Sturmian bounds for H₅⁴⁺ as an uneven chain

Nuclei 1–5, each of charge 1, are fixed on the z axis at 0, 4.5, 7.5, 10.5 and 15. An electron in ℝ³, at distances r₁, …, r₅ from them, has H = −½Δ − 1/r₁ − … − 1/r₅ in atomic units. We enclose its ground energy E.

Bounds are rounded outwards (lower ones down, upper ones up), and the ratios Mv/v up for E's lower bound and down for its upper one. Gaps and percentages of −E come from the printed bounds.

The point group D∞h makes the sites within {1,5} and {2,4} equivalent. The table gives the distances Rᵢⱼ, the potential of the other charges Zⱼ, and ⟨H⟩ (rounded up) in each nucleus's own 1s orbital. Distances, overlaps and matrices are shown rounded, but used unrounded.
site | to 1 | to 2 | to 3 | to 4 | to 5 | Σ Zⱼ/Rᵢⱼ | 1s energy
1 | 0 | 4.5 | 7.5 | 10.5 | 15 | 0.517 | −1.01
2 | 4.5 | 0 | 3 | 6 | 10.5 | 0.817 | −1.31
3 | 7.5 | 3 | 0 | 3 | 7.5 | 0.933 | −1.42
Site 3 gives E ≤ −1.42, and merging all 5 units of charge gives E ≥ −12.5.

In the inner product of −½Δ + k²/2, k/rᵢ = Σₙ Pᵢₙ/n, where Pᵢₙ projects on the n² Sturmians of shell n about site i (hydrogen orbitals, all with exponent k). So H ≥ −k²/2 exactly when K = Σ ZᵢPᵢₙ/n is at most k (Birman–Schwinger). Past shell N, replacing 1/n by 1/(N+1) raises K and gives a lower bound on E, while replacing it by 0 gives an upper bound. As Σₙ Pᵢₙ = 1, either leaves a finite matrix.

For N = 1, K ≤ 2.5 + ½Σ ZᵢPᵢ₁, and that sum's nonzero eigenvalues are those of Mᵢⱼ = S(Rᵢⱼ)Zⱼ, with the overlap S(R) = (1+kR)e^(−kR). For a positive v, the top one lies between the least and greatest (Mv)ᵢ/vᵢ (Collatz–Wielandt). At k = 3.05, S(3) = 0.0011 and the rest are under 0.0005. With v = 1 the greatest ratio is 1.003. So K ≤ 2.5 + 1.003/2 ≤ 3.05, and E ≥ −4.65125.
For the upper bound, K ≥ Σ ZᵢPᵢ₁. At k = 1.17, S(3) = 0.135, S(4.5) = 0.032, S(6) = 0.0072, S(7.5) = 0.0015 and the rest are under 0.0005. Here are M, with its columns summed over equivalent sites, and a v:
M | 1,5 | 2,4 | 3 | v | Mv/v
1 | 1.000 | 0.032 | 0.002 | 0 | –
2 | 0.032 | 1.007 | 0.135 | 2 | 1.209
3 | 0.003 | 0.270 | 1 | 3 | 1.179
So K reaches 1.179 ≥ 1.17, and E ≤ −0.68445.

More shells, with k tuned, give these bounds in interval arithmetic. Only functions invariant under D∞h are needed, as the ground state is positive.
N | functions | tail 5/(N+1) | lower | upper | gap/(−E) | time
1 | 3 | 5/2 | −4.51 | −0.70 | 259% | 20 ms
2 | 8 | 5/3 | −2.74 | −0.85 | 129% | 20 ms
3 | 16 | 5/4 | −2.07 | −1.02 | 71% | 10 ms
4 | 26 | 1 | −1.79 | −1.14 | 44% | 20 ms
6 | 54 | 5/7 | −1.58 | −1.28 | 20% | 20 ms
8 | 92 | 5/9 | −1.52 | −1.38 | 9.5% | 30 ms
12 | 198 | 5/13 | −1.484 | −1.454 | 2.0% | 60 ms
16 | 344 | 5/17 | −1.478 | −1.464 | 0.95% | 0.1 s
20 | 530 | 5/21 | −1.4756 | −1.4687 | 0.47% | 0.3 s
From N = 12 to 20 the gap falls like N^−2.9. The upper bound passes site 3's −1.42 by N = 12. An uncertified Ritz calculation in 215 Gaussians gives −1.4730.

A cut only misprices the weight beyond it. Here, uncertified, are the N = 20 trial state's weights ⟨Pᵢₙ⟩ in percent, the Gaussians' ⟨1/rᵢ⟩ = −∂E/∂Zᵢ, and the same derivative of the N = 2 lower bound.
site | n=1 | 2 | 3 | 4 | 5 | 6 | 7 | 8 | 9 | 10 | n>10 | ⟨1/rᵢ⟩ | at N=2
1 | <0.1 | 0.1 | 0.4 | 1.9 | 6.0 | 11.5 | 15.5 | 16.8 | 14.8 | 9.8 | 23.2 | 0.139 | 0.765
2 | 12.4 | 12.2 | 20.3 | 24.4 | 14.7 | 5.9 | 2.9 | 1.8 | 1.1 | 0.8 | 3.5 | 0.414 | 1.14
3 | 58.3 | 21.5 | 10.2 | 5.1 | 2.6 | 0.3 | 0.8 | 0.3 | 0.1 | 0.1 | 0.7 | 0.851 | 1.56
So ⟨−½Δ⟩ ≈ −1.473 + 2×0.139 + 2×0.414 + 0.851 ≈ 0.48. Cutting only some sites from 20 shells to 2 drops the lower bound from −1.476 to −2.109 for {1,5} (43% of −E), −1.723 for {2,4} (17%) and −1.505 for {3} (2.0%).

Taking one nucleus away, with the others fixed, releases its repulsion less the rise in E:
removed | N | new E | repulsion lost | net energy released
1 | 16 | [−1.3431, −1.3357] | [0.5174, 0.5175] | [0.377, 0.392]
2 | 16 | [−1.206, −1.192] | [0.8174, 0.8175] | [0.533, 0.555]
3 | 16 | [−1.005, −0.986] | [0.9333, 0.9334] | [0.443, 0.470]
Losing nucleus 2 provably releases most among these.